Which orbitals give the best lower bound from a few operators: 5 electrons in 5 orbitals of HS···H···SCH₃ with H1 1.72 Å from S2 and 1.45 Å from S4

The reacting complex HS···H···SCH₃, with H1 1.72 Å from S2 and 1.45 Å from S4, in a straight line. Bond lengths in Å: S2–H3 1.33. We keep 5 electrons in 5 delocalized ROHF/cc-pVDZ orbitals of the doublet, named by their main parts, and freeze the other 38. Filled in the mean field: 1 = σ(H1–S4) + σ(S2–H3), 2 = σ(H1–S4) − σ(S2–H3). Half filled: 3 = p(S2) + p(S4). Empty: 4 = σ*(S2–H3), 5 = σ*(H1–S4).

Let a_p and b_p remove an up and a down electron from orbital p, and E_pq = a_p†a_q + b_p†b_q. Then H = Σ h_pq E_pq + ½ Σ (pq|rs) (E_pq E_rs − δ_qr E_ps) is defined by these rounded integrals, with h_pq = h_qp and (pq|rs) = (qp|rs) = (rs|pq). Any others are set to zero. That can drop small repulsion integrals. With that and the rounding, this H is only a model of the active space. Energies are in millihartree.
h11 = −2196, h22 = −2009, h33 = −1678, h44 = −1394, h55 = −1271, h12 = 56, h13 = −92, h14 = −70, h15 = −37, h23 = −88, h24 = −46, h25 = −175, h34 = 5, h35 = 78, h45 = 50
(11|11) = 508, (11|22) = 359, (11|33) = 355, (11|44) = 460, (11|55) = 323, (22|22) = 453, (22|33) = 325, (22|44) = 312, (22|55) = 441, (33|33) = 397, (33|44) = 343, (33|55) = 317, (44|44) = 476, (44|55) = 281, (55|55) = 471
(12|12) = 121, (13|13) = 32, (14|14) = 93, (15|15) = 35, (23|23) = 54, (24|24) = 37, (25|25) = 94, (34|34) = 22, (35|35) = 44, (45|45) = 49
(11|12) = −98, (11|13) = 31, (11|14) = −17, (11|15) = 12, (11|23) = 33, (11|24) = 31, (11|25) = 33, (11|34) = −7, (11|35) = −46, (11|45) = −59, (22|12) = 66, (22|13) = −6, (22|14) = 16, (22|15) = 27, (22|23) = −33, (22|24) = 18, (22|25) = 69, (22|34) = 8, (22|35) = 12, (22|45) = 40, (33|12) = −16, (33|13) = 26, (33|14) = 54, (33|15) = −10, (33|23) = 44, (33|24) = −17, (33|25) = 28, (33|34) = −16, (33|35) = −48, (33|45) = −10, (44|12) = −106, (44|13) = 22, (44|14) = −37, (44|15) = 19, (44|23) = 48, (44|24) = 34, (44|25) = 17, (44|34) = −20, (44|35) = −51, (44|45) = −71, (55|12) = 90, (55|13) = 3, (55|14) = 28, (55|15) = 28, (55|23) = −36, (55|24) = 18, (55|25) = 82, (55|34) = 19, (55|35) = 20, (55|45) = 59
(12|13) = −12, (12|14) = 28, (12|15) = 7, (12|23) = −48, (12|24) = −6, (12|25) = 30, (12|34) = 20, (12|35) = 38, (12|45) = 69, (13|14) = 11, (13|15) = −3, (13|23) = 17, (13|24) = 7, (13|25) = 16, (13|34) = 10, (13|35) = −21, (13|45) = −14, (14|15) = −22, (14|23) = 16, (14|24) = −43, (14|25) = 32, (14|34) = −5, (14|35) = −18, (14|45) = 22, (15|23) = 5, (15|24) = 28, (15|25) = 38, (15|34) = −4, (15|45) = 6, (23|24) = −2, (23|25) = 15, (23|34) = −19, (23|35) = −37, (23|45) = −26, (24|25) = 20, (24|34) = 8, (24|45) = −9, (25|34) = −2, (25|35) = −20, (25|45) = 20, (34|35) = 11, (34|45) = 6, (35|45) = 27

E₀ is the lowest energy of this finite-basis H for 5 electrons with total spin 1/2. ⟨H⟩ is linear in the moments γ_pq = ⟨E_pq⟩ and Γ(pq|rs) = ⟨E_pq E_rs⟩ − δ_qr γ_ps, the spin-free one- and two-electron reduced density matrices (RDMs). As H is real, we can take the state to be real, with γ_pq = γ_qp and Γ(pq|rs) = Γ(rs|pq) = Γ(qp|sr). Minimizing ⟨H⟩ over all values of the moments that meet a chosen set of necessary conditions is a semidefinite program, and gives a lower bound (the variational 2-RDM method, or bootstrap).

Our operators are the excitations E_pq, the triplet excitations M_pq = √6 b_p†a_q, the singlet pairs S_pq = b_q a_p + b_p a_q, the triplet pairs T_pq = √6 a_q a_p, the hole pairs S† and T†, and c_p = √2 a_p and c†. The square roots only clear fractions. Averaging a state over all directions of its spin leaves γ and Γ unchanged, so we always do so, for trial states too. Then γ and Γ determine the averages of our operators' products. Normal ordering gives
⟨S_pq†S_rs⟩ = Γ(pr|qs) + Γ(ps|qr)
For holes, add 2δ_pq w_rs + 2δ_rs w_pq − δ_ps w_rq − δ_rq w_ps to each Γ(pq|rs), where w = δ − γ.

The N-representability conditions that we impose are:
- Sum rules, two for the number of electrons and one for the total spin: Σ γ_pp = 5, Σ_r Γ(pq|rr) = 4γ_pq and Σ Γ(pq|qp) = −4.
- Box bounds: 0 ≤ γ_pp ≤ 2, 0 ≤ Γ(pp|qq) ≤ 4, and any other γ is within ±1 and Γ within ±2.
- ⟨A†A⟩ ≥ 0 for each single operator A above.
- The square O†O has ⟨O†O⟩ ≥ 0 for every real combination O of the operators in a chosen basis, so that their moment matrix ⟨A†B⟩ is positive semidefinite. It has a block for each type of operator, and the constant 1 counts as type E. Complete blocks give the P (S, T), Q (S†, T†) and G (E, M) conditions.

This H is small enough to diagonalize, so we do that first. To make a trial state, we take the main kets of the exact lowest state, and optimize and round their amplitudes. This trial state, which we don't normalize, gives an upper bound. In its kets, pq creates the singlet pair a_p†b_q† + a_q†b_p†, pp creates a_p†b_p†, and a lone p creates a_p†.
ψ = 200|11 22 3⟩ − 13|11 55 3⟩ − 13|22 44 3⟩ − 11|11 35 2⟩ − 6|11 44 3⟩ − 6|12 44 3⟩ − 6|22 35 1⟩ − 5|11 25 3⟩ + 5|12 55 3⟩ − 4|11 34 2⟩ + 4|12 45 3⟩ + 4|22 34 1⟩ − 4|22 55 3⟩ + 3|11 22 5⟩ + 3|11 23 4⟩ + 3|11 33 5⟩ − 3|11 45 3⟩ − 3|11 55 2⟩ − 3|15 22 3⟩ + 3|22 45 3⟩ − 2|12 33 4⟩ + 2|14 22 3⟩ + 2|14 22 5⟩ + 2|22 33 4⟩ + 2|25 33 1⟩ + 2|44 55 3⟩
Its energy is U ≈ −6688.206, and its correlation energy, counted from its first ket, is 29. The orbitals hold 1.98, 1.98, 1.00, 0.02 and 0.02 electrons. By the gap we mean U minus the lower bound, and by a gain or loss a rise or fall of the lower bound. We also solve with complete blocks beforehand, and use that bound and E₀ to judge our progress and decide when to stop.

We start with these operators in the basis:
Complete blocks: E, M, T†
The bound is then −6699.67.

A complete block is the same condition in any orbitals, but a few operators are not, and nor are the box bounds. We add up to 9 operators in these orbitals, and then start again in localized orbitals that span the same space. To set that budget, we made a first run in each set of orbitals, not shown here. Each could go past 9 operators while its gap was still large, but had to stop once it had 21 or more. They added 10 and 9 respectively. We took the smallest number, but at least 9. At each step we look for single operators or small groups that would rule out the current minimizer, and shortlist them, mainly by cheap estimates that use ψ. We try each candidate by solving again, and keep the one that raises the bound most per operator. Those that we show or work through are picked afterwards: the winner, and a sample that favours large gains and violations. Choices are made before rounding, and ties or very near ties are broken arbitrarily. Gains, losses and computed bounds follow from the rounded gaps, so a very small gain or loss shows as zero. Moments, matrix entries, weights and other diagnostics are each rounded from unrounded values, so they can disagree in the last digits, or show as zero when small. Numbers are computed in floating point unless they are called proved. Proved bounds are rounded outwards, and the windows between them come from the printed numbers, as do percentages. By the minimizer we mean the optimal moments, taken near their analytic centre if they aren't unique.

The dual solution is a certificate: it writes ⟨H⟩ as the bound plus nonnegative terms, such as weighted squares. A term's slack is its value in ψ, so the slacks add up to the gap and show where the bound, or ψ, falls short. In a tight certificate, an operator's square can therefore have a large weight only if the operator nearly annihilates ψ. A certificate's split into squares isn't unique, so squares that we quote in different places can come from different splits. If a square averages to −v at the minimizer, forcing it up to zero should raise the bound by about kv²/2, where k is its stiffness. A new operator often gains more than that, since it allows other squares too. One extra solve gives the stiffness of every square: 1/k = gᵀ(∇²Φ)⁻¹g, where g is the gradient of that average with respect to the independent moments, and Φ = −μ Σ log det is the interior-point solver's barrier, summed over the blocks and scalar inequalities, at the central path's point with μ = gap/200.

Step 1. The gap is 11.46. We try 22 candidates, and show 5.
(a) The minimizer has Γ(35|35) = −0.08 (0.00 in ψ; coefficient 44 in ⟨H⟩, counting every term with this moment), Γ(22|22) = 1.96, Γ(23|23) = −0.10, Γ(25|25) = −0.21, Γ(33|33) = 0.01 and Γ(55|55) = 0.02. For O = S33 + S55 + 0.2 S22,
⟨O†O⟩ = 2Γ(33|33) + 2Γ(55|55) + 0.08Γ(22|22) + 4Γ(35|35) + 0.8Γ(23|23) + 0.8Γ(25|25) = 0.02 + 0.04 + 0.16 − 0.32 − 0.08 − 0.17 = −0.35, against 0.082 in ψ.
Adding S22, S33 and S55 would give the enlarged matrix the lowest eigenvalue −0.17, whose eigenvector's square has stiffness 73, which suggests a gain of 1.1. They gain 0.79.
(b) The minimizer has Γ(13|13) = −0.09 (0.00 in ψ; coefficient 32 in ⟨H⟩), γ11 = 1.97, γ22 = 1.97, γ33 = 1.005, Γ(11|11) = 1.97 and Γ(12|12) = 0.00. For O = S33† + 0.7 S22† + 0.6 S11†,
⟨O†O⟩ = [4 − 4γ33 + 2Γ(33|33)] + 0.49[4 − 4γ22 + 2Γ(22|22)] + 0.36[4 − 4γ11 + 2Γ(11|11)] + 2.8Γ(23|23) + 2.4Γ(13|13) + 1.68Γ(12|12) = 0.00 + 0.02 + 0.02 − 0.28 − 0.22 + 0.00 = −0.46, against 0.032 in ψ.
Adding S11†, S22† and S33† would give eigenvalue −0.25 and stiffness 70, so we expect 2.2. They gain 2.08.
Gains from other candidates: S11† and S33† → 0.72; S12† and S33† → 0.14; S22† and S33† → 1.26.
We keep S11†, S22† and S33†. Since S22† puts an electron into the nearly full orbital 2, it nearly annihilates ψ, and its square averages to only 0.023 there. The new certificate has S22† in the square of S33† + 0.27 S22† + 0.18 S11†, with weight 24, and its cross terms with S22† supply 26 of the coefficient 54 of Γ(23|23) in ⟨H⟩.

Step 2. The gap is 9.38. We try 18 candidates, and show 8.
Slack in each block or other part of the certificate, leaving out any that rounds to zero: E 4.4, M 4.7, S† 0.2, T† 0.1.
Terms with most slack, taking at most one from each block: the square of E34 + 0.78 E13 − 0.75 E23 − 0.87 + … with weight 50 has 1.9; the square of M35 − 0.82 M23 + 0.53 M55 + 0.35 M34 + … with weight 22 has 1.7.
(a) The minimizer has Γ(34|34) = −0.06 (0.00 in ψ; coefficient 22 in ⟨H⟩) and Γ(13|13) = −0.005 (0.000 in ψ; coefficient 32 in ⟨H⟩). For A = S33†, B = S11† and C = S44†,
⟨A†A⟩ = 4 − 4γ33 + 2Γ(33|33) = 0.006
⟨A†B⟩ = 2Γ(13|13) = −0.010, ⟨B†B⟩ = 4 − 4γ11 + 2Γ(11|11) = 0.039
⟨A†C⟩ = 2Γ(34|34) = −0.12, ⟨B†C⟩ = 2Γ(14|14) = −0.31, ⟨C†C⟩ = 4 − 4γ44 + 2Γ(44|44) = 3.95
So O = A + 0.7B + 0.1C has ⟨O†O⟩ = −0.017, against 0.016 in ψ.
Adding S44† would give eigenvalue −0.016 and stiffness 960, so we expect 0.12. It gains 0.19.
(b) The minimizer has Γ(13|23) = −0.051 (0.00 in ψ; coefficient 34 in ⟨H⟩), γ11 = 1.98, γ22 = 1.97, γ33 = 1.001, Γ(11|22) = 3.93, Γ(12|21) = −1.96 and Γ(33|33) = 0.005. For O = S33† + 0.9 S12†,
⟨O†O⟩ = [4 − 4γ33 + 2Γ(33|33)] + 0.81[2 − γ11 − γ22 + Γ(11|22) + Γ(12|21)] + 3.6Γ(13|23) = 0.006 + 0.016 − 0.184 = −0.162, against 0.011 in ψ.
Adding S12† would give eigenvalue −0.091 and stiffness 120, so we expect 0.50. It gains 0.60.
(c) The minimizer has Γ(35|35) = −0.07 (0.00 in ψ; coefficient 44 in ⟨H⟩), Γ(34|34) = −0.06 (0.00 in ψ; coefficient 22 in ⟨H⟩), Γ(44|44) = 0.02, Γ(45|45) = 0.00 and Γ(55|55) = 0.03. For O = S33 + 0.6 S44 + 0.6 S55,
⟨O†O⟩ = 2Γ(33|33) + 0.72Γ(44|44) + 0.72Γ(55|55) + 2.4Γ(34|34) + 2.4Γ(35|35) + 1.44Γ(45|45) = 0.01 + 0.01 + 0.02 − 0.14 − 0.17 + 0.00 = −0.27, against 0.026 in ψ.
Adding S33, S44 and S55 would give eigenvalue −0.15 and stiffness 63, so we expect 0.71. They gain 0.69.
Gains from other candidates: S22, S33 and S55 → 0.54; S33 and S55 → 0.43; S15† → 0.07; S25† → 0.09; S55† → 0.42.
We keep S12†. Since S12† puts an electron into the nearly full orbital 1, it nearly annihilates ψ, and its square averages to only 0.010 there. The new certificate has S12† in the square of S33† + 0.3 S22† + 0.23 S12† + 0.17 S11†, with weight 24, and its cross terms with S12† supply 22 of the coefficient 34 of Γ(13|23) in ⟨H⟩.

Step 3. The gap is 8.78. We try 20 candidates, and show 8.
(a) The minimizer has Γ(23|23) = −0.009 (0.000 in ψ; coefficient 54 in ⟨H⟩) and Γ(35|35) = −0.07 (0.00 in ψ; coefficient 44 in ⟨H⟩). For A = S33†, B = S22† and C = S55†,
⟨A†A⟩ = 4 − 4γ33 + 2Γ(33|33) = 0.008
⟨A†B⟩ = 2Γ(23|23) = −0.018, ⟨B†B⟩ = 4 − 4γ22 + 2Γ(22|22) = 0.049
⟨A†C⟩ = 2Γ(35|35) = −0.13, ⟨B†C⟩ = 2Γ(25|25) = −0.34, ⟨C†C⟩ = 4 − 4γ55 + 2Γ(55|55) = 3.93
So O = A + 0.8B + 0.1C has ⟨O†O⟩ = −0.031, against 0.017 in ψ.
Adding S55† would give eigenvalue −0.026 and stiffness 1500, so we expect 0.51. It gains 0.45.
(b) The minimizer has Γ(35|35) = −0.07 (0.00 in ψ; coefficient 44 in ⟨H⟩), Γ(34|34) = −0.06 (0.00 in ψ; coefficient 22 in ⟨H⟩), Γ(33|33) = 0.00, Γ(44|44) = 0.02, Γ(45|45) = 0.00 and Γ(55|55) = 0.02. For O = S33 + 0.7 S55 + 0.6 S44,
⟨O†O⟩ = 2Γ(33|33) + 0.98Γ(55|55) + 0.72Γ(44|44) + 2.8Γ(35|35) + 2.4Γ(34|34) + 1.68Γ(45|45) = 0.00 + 0.02 + 0.01 − 0.20 − 0.14 + 0.00 = −0.31, against 0.030 in ψ.
Adding S33, S44 and S55 would give eigenvalue −0.14 and stiffness 67, so we expect 0.66. They gain 0.73.
(c) The minimizer has Γ(35|35) = −0.065 (0.00 in ψ; coefficient 44 in ⟨H⟩). For O = S33 + 0.8 S55,
⟨O†O⟩ = 2Γ(33|33) + 1.28Γ(55|55) + 3.2Γ(35|35) = 0.000 + 0.026 − 0.208 = −0.182, against 0.018 in ψ.
Adding S33 and S55 would give eigenvalue −0.11 and stiffness 95, so we expect 0.57. They gain 0.50.
Gains from other candidates: S22, S33 and S55 → 0.60; S33 and S44 → 0.24; S23†, S35† and S44† → 0.63; S34† → 0.06; S44† → 0.08.
We keep S55†, which puts a singlet pair into σ*(H1–S4). The new certificate has S55† in the square of S33† + 0.35 S22† + 0.25 S12† + 0.07 S55† + …, with weight 23.

In tables, O combines the new operators, and perhaps some already in the basis, so that its square has a negative average at the minimizer.

Steps 4 and 5, showing only what we keep:
step | gap | add | O | ⟨O†O⟩ | in ψ | gain
4 | 8.33 | S23†, S35†, S44† | S11† + 0.9 S23† − 0.3 S35† + 0.1 S44† | −0.055 | 0.063 | 0.85
5 | 7.48 | S45† | S12† − 0.6 S11† − 0.1 S44† + 0.08 S35† + 0.08 S45† | −0.0058 | 0.011 | 0.24

With 9 operators added, the bound is −6695.45 and the gap is 7.24.

The sum-of-squares certificate for the conditions that we chose, rounded to rational numbers and verified in exact arithmetic, proves E₀ ≥ −6695.45. These are some of its main squares:
weight | operator | slack
223 | E14 − 0.43 E24 − 0.32 E44 + 0.85 + … | 0.3
123 | E55 + 0.78 E22 + 0.77 E12 − 1.14 + … | 0.9
90 | M25 + 0.47 M15 + 0.28 M24 + 0.23 M14 + … | 0.5

With the trial state, we have proved −6695.45 ≤ E₀ ≤ −6688.20, a window of 7.25, or 25% of ψ's correlation energy. Our earlier diagonalization gave E₀ ≈ −6688.83, so the lower bound is off by 6.62 and the upper by 0.63.

Now take localized orbitals. In terms of the first set of orbitals χ, they are:
1 = σ(H1–S4) ≈ 0.45χ1 + 0.89χ2
2 = σ(S2–H3) ≈ 0.89χ1 − 0.45χ2
3 = p(S2) + p(S4) ≈ χ3
4 = σ*(S2–H3) ≈ 0.95χ4 − 0.30χ5
5 = σ*(H1–S4) ≈ 0.30χ4 + 0.95χ5
The integrals are rounded afresh, so E₀ may change a little:
h11 = −2002, h22 = −2203, h33 = −1678, h44 = −1412, h55 = −1253, h12 = −43, h13 = −120, h14 = −17, h15 = −186, h23 = −42, h24 = −54, h25 = 31, h34 = −19, h35 = 76, h45 = 6
(11|11) = 556, (11|22) = 242, (11|33) = 318, (11|44) = 235, (11|55) = 512, (22|22) = 640, (22|33) = 362, (22|44) = 548, (22|55) = 242, (33|33) = 397, (33|44) = 347, (33|55) = 314, (44|44) = 528, (44|55) = 236, (55|55) = 510
(12|12) = 3, (13|13) = 63, (14|14) = 3, (15|15) = 123, (23|23) = 23, (24|24) = 129, (25|25) = 4, (34|34) = 18, (35|35) = 48, (45|45) = 4
(11|12) = 5, (11|13) = −56, (11|15) = 94, (11|23) = 19, (11|24) = 23, (11|25) = −5, (11|34) = 11, (11|35) = 36, (11|45) = −5, (22|13) = 67, (22|14) = 9, (22|15) = 22, (22|23) = 2, (22|24) = −43, (22|25) = −13, (22|35) = −67, (22|45) = −9, (33|12) = 3, (33|13) = 51, (33|14) = 3, (33|15) = 23, (33|23) = 3, (33|24) = 60, (33|25) = −4, (33|35) = −50, (44|12) = −2, (44|13) = 62, (44|14) = 7, (44|15) = 21, (44|24) = −57, (44|25) = −7, (44|35) = −63, (44|45) = −4, (55|12) = 5, (55|13) = −41, (55|15) = 96, (55|23) = 17, (55|24) = 27, (55|25) = −5, (55|34) = 9, (55|35) = 33, (55|45) = −4
(12|13) = 2, (12|14) = 2, (12|15) = 3, (12|23) = 8, (12|24) = 3, (12|25) = −2, (12|34) = 6, (12|45) = −2, (13|14) = 3, (13|15) = 22, (13|24) = 18, (13|25) = −2, (13|35) = −45, (14|23) = 6, (14|24) = −3, (14|25) = −2, (14|34) = 6, (14|45) = −2, (15|23) = 6, (15|24) = 3, (15|25) = −2, (15|34) = 4, (15|35) = −20, (15|45) = −2, (23|25) = −8, (23|34) = 17, (23|35) = 3, (23|45) = −6, (24|25) = −2, (24|34) = −2, (24|35) = −19, (25|34) = −6, (25|45) = 3, (34|35) = 3, (34|45) = −6

As before, we first diagonalize H, solve with complete blocks, and make a trial state:
ψ = 200|11 22 3⟩ − 18|11 44 3⟩ − 18|22 55 3⟩ − 14|22 35 1⟩ − 6|11 23 4⟩ − 6|15 22 3⟩ + 4|22 33 5⟩ − 4|22 55 1⟩ − 3|11 24 3⟩ + 2|11 22 5⟩ + 2|11 24 5⟩ − 2|22 33 1⟩ + 2|24 33 1⟩ + 2|44 55 3⟩ + |35 44 1⟩
Its energy is U ≈ −6685.225, and its correlation energy, counted from its first ket, is 29. The orbitals hold 1.98, 1.98, 1.00, 0.02 and 0.02 electrons.

With the same starting basis, the bound is −6696.40.

Steps 1 and 2, showing only what we keep:
step | gap | add | O | ⟨O†O⟩ | in ψ | gain
1 | 11.17 | S11†, S33† | S33† + 0.9 S11† | −0.37 | 0.031 | 2.23
2 | 8.94 | S55† | S11† + S33† + 0.1 S55† | −0.061 | 0.0065 | 0.62

Step 3. The gap is 8.32. We try 22 candidates, and show 7.
Terms with most slack: the square of E23 + 0.88 E34 − 0.36 E25 − 0.4 + … with weight 63 has 2.1; the square of M35 + 0.87 M23 + 0.72 M34 − 0.66 M13 + … with weight 11 has 1.6.
add | lowest eigenvector of the enlarged matrix | eigenvalue −v | eigenvector's square in ψ | k | kv²/2 | gain
S22, S33, S44 | 0.7 S33 + 0.7 S44 + 0.1 S22 | −0.16 | 0.007 | 42 | 0.54 | 0.35
S33, S44 | 0.8 S33 + 0.7 S44 | −0.12 | 0.015 | 43 | 0.31 | 0.22
S33, S44, S55 | 0.7 S33 + 0.5 S44 + 0.5 S55 | −0.18 | 0.017 | 59 | 1.0 | 1.16
S33, S55 | 0.8 S33 + 0.6 S55 | −0.11 | 0.016 | 170 | 1.0 | 0.94
S22† | 0.7 S33† + 0.7 S22† + 0.1 S11† + 0.08 S55† | −0.15 | 0.033 | 48 | 0.54 | 0.42
S24† | 0.7 S24† − 0.5 S33† − 0.5 S11† − 0.07 S55† | −0.0087 | 0.0044 | 710 | 0.03 | 0.02
S35† | 0.9 S33† + 0.5 S11† + 0.08 S55† + 0.08 S35† | −0.0058 | 0.0085 | 4400 | 0.07 | 0.12
We keep S33 and S55.

Step 4. The gap is 7.38. We try 29 candidates, and show 8.
Slack by part: single operators 0.2, E 3.8, M 3.1, S 0.2, S† 0.1.
(a) The minimizer has Γ(34|34) = −0.065 (0.00 in ψ; coefficient 18 in ⟨H⟩), Γ(33|33) = 0.01 and Γ(44|44) = 0.02. For O = S33 + 0.9 S44,
⟨O†O⟩ = 2Γ(33|33) + 1.62Γ(44|44) + 3.6Γ(34|34) = 0.020 + 0.032 − 0.234 = −0.182, against 0.029 in ψ.
Adding S44 would give eigenvalue −0.10 and stiffness 44, so we expect 0.22. It gains 0.22.
(b) The minimizer has Γ(23|23) = −0.076 (0.00 in ψ; coefficient 23 in ⟨H⟩), γ22 = 1.976, γ33 = 1.001 and Γ(22|22) = 1.97. For O = S33† + 0.9 S22†,
⟨O†O⟩ = [4 − 4γ33 + 2Γ(33|33)] + 0.81[4 − 4γ22 + 2Γ(22|22)] + 3.6Γ(23|23) = 0.02 + 0.03 − 0.27 = −0.22, against 0.029 in ψ.
Adding S22† would give eigenvalue −0.14 and stiffness 46, so we expect 0.45. It gains 0.36.
(c) The minimizer has Γ(35|35) = −0.0125 (0.000 in ψ; coefficient 48 in ⟨H⟩), Γ(11|11) = 1.97, Γ(13|13) = −0.004, Γ(15|15) = −0.196, Γ(33|33) = 0.006 and Γ(55|55) = 0.024. For O = S55 + 0.9 S33 + 0.1 S11,
⟨O†O⟩ = 2Γ(55|55) + 1.62Γ(33|33) + 0.02Γ(11|11) + 3.6Γ(35|35) + 0.4Γ(15|15) + 0.36Γ(13|13) = 0.048 + 0.010 + 0.039 − 0.045 − 0.078 − 0.001 = −0.027, against 0.0058 in ψ.
Adding S11 would give eigenvalue −0.014 and stiffness 3300, so we expect 0.32. It gains 0.20.
Gains from other candidates: S13 → 0.06; S24 → 0.02; S24† → 0.02; S34† → 0.05; S44† → 0.08.
We keep S22†, which puts a singlet pair into σ(S2–H3). The new certificate has S22† in the square of S33† + 0.75 S11† + 0.15 S22† + 0.08 S55†, with weight 17, and its cross terms with S22† supply 10 of the coefficient 23 of Γ(23|23) in ⟨H⟩.

Step 5. The gap is 7.02. We try 26 candidates, and show 8.
(a) The minimizer has Γ(35|35) = −0.0123 (0.000 in ψ; coefficient 48 in ⟨H⟩), Γ(13|53) = −0.0023 (0.0003 in ψ; coefficient −90 in ⟨H⟩), Γ(11|55) = 0.006, Γ(15|51) = −0.006, Γ(15|55) = −0.0011, Γ(33|33) = 0.0062 and Γ(55|55) = 0.025. For O = S15 + 0.9 S33 + 0.4 S55,
⟨O†O⟩ = [Γ(11|55) + Γ(15|51)] + 1.62Γ(33|33) + 0.32Γ(55|55) + 3.6Γ(13|53) + 1.6Γ(15|55) + 1.44Γ(35|35) = 0.0000 + 0.0100 + 0.0080 − 0.0083 − 0.0018 − 0.0177 = −0.0098, against 0.0088 in ψ.
Adding S15 would give eigenvalue −0.0051 and stiffness 3400, so we expect 0.04. It gains 0.07.
(b) The minimizer has Γ(23|23) = −0.008 (0.000 in ψ; coefficient 23 in ⟨H⟩) and Γ(34|34) = −0.07 (0.00 in ψ; coefficient 18 in ⟨H⟩). For A = S22†, B = S33† and C = S44†,
⟨A†A⟩ = 4 − 4γ22 + 2Γ(22|22) = 0.045
⟨A†B⟩ = 2Γ(23|23) = −0.017, ⟨B†B⟩ = 4 − 4γ33 + 2Γ(33|33) = 0.010
⟨A†C⟩ = 2Γ(24|24) = −0.42, ⟨B†C⟩ = 2Γ(34|34) = −0.13, ⟨C†C⟩ = 4 − 4γ44 + 2Γ(44|44) = 3.95
So O = A + 0.9B + 0.1C has ⟨O†O⟩ = −0.045, against 0.0027 in ψ.
Adding S44† would give eigenvalue −0.034 and stiffness 370, so we expect 0.21. It gains 0.19.
(c) The minimizer has γ55 = 0.029 (0.025 in ψ) and Γ(12|52) = −0.005 (0.000 in ψ; coefficient −4 in ⟨H⟩). For A = S15† and B = S22†,
⟨A†A⟩ = 2 − γ11 − γ55 + Γ(11|55) + Γ(15|51) = 0
⟨A†B⟩ = 2Γ(12|52) = −0.0095, ⟨B†B⟩ = 4 − 4γ22 + 2Γ(22|22) = 0.045
So O = A + 0.2B has ⟨O†O⟩ = −0.0020, against 0.0021 in ψ.
Adding S15† would give eigenvalue −0.0073 and stiffness 1900, so we expect 0.05. It gains 0.11.
Gains from other candidates: S11 → 0.19; S35 → 0.11; S44 → 0.27; S13† → 0.12; S13†, S35† and S44† → 1.10.
We keep S13†, S35† and S44†. To see why S22† and S44† go together, note that S22†|11 44 3⟩ = S44†|11 22 3⟩. These kets have amplitudes −18 and 200 in ψ, so they cancel in S22† + 0.09 S44†. Its square averages to 0.00009 in ψ, against 0.032 for S22† alone. The new certificate has S44† in the square of S22† + 0.42 S33† + 0.4 S13† + 0.17 S11† + 0.12 S44† + …, with weight 29, and its cross terms with S44† supply 2.3 of the coefficient 3 of Γ(14|14) in ⟨H⟩.

With 9 operators added, the bound is −6691.15 and the gap is 5.92.

The sum-of-squares certificate for the conditions that we chose, rounded to rational numbers and verified in exact arithmetic, proves E₀ ≥ −6691.15. These are some of its main squares:
weight | operator | slack
325 | E24 − 0.27 E44 − 0.26 E22 + 0.68 + … | 0.2
162 | M15 − 0.1 M11 − 0.1 M55 − 0.1 M51 + … | 0.4
144 | E11 + 0.98 E55 − 0.6 E22 − 0.8 + … | 0.5
The sum E22 + E44 counts the electrons in σ(S2–H3) and σ*(S2–H3) together, and that number fluctuates much less than its parts: its variance is 0 in ψ, against 0.034 for E44 alone.

With the trial state, we have proved −6691.15 ≤ E₀ ≤ −6685.22, a window of 5.93, or 20% of ψ's correlation energy. Our earlier diagonalization gave E₀ ≈ −6685.81, so the lower bound is off by 5.34 and the upper by 0.59.

Each set of orbitals has its own trial state, and complete blocks would leave them gaps of 4.46 and 4.43. So to compare them, we give how far each gap is above that:
operators added, at most | delocalized orbitals | localized orbitals
0 | 7.00 | 6.74
2 | 7.00 | 4.51
4 | 4.32 | 3.89
5 | 3.87 | 2.95
7 | 3.87 | 2.59
9 | 2.78 | 1.49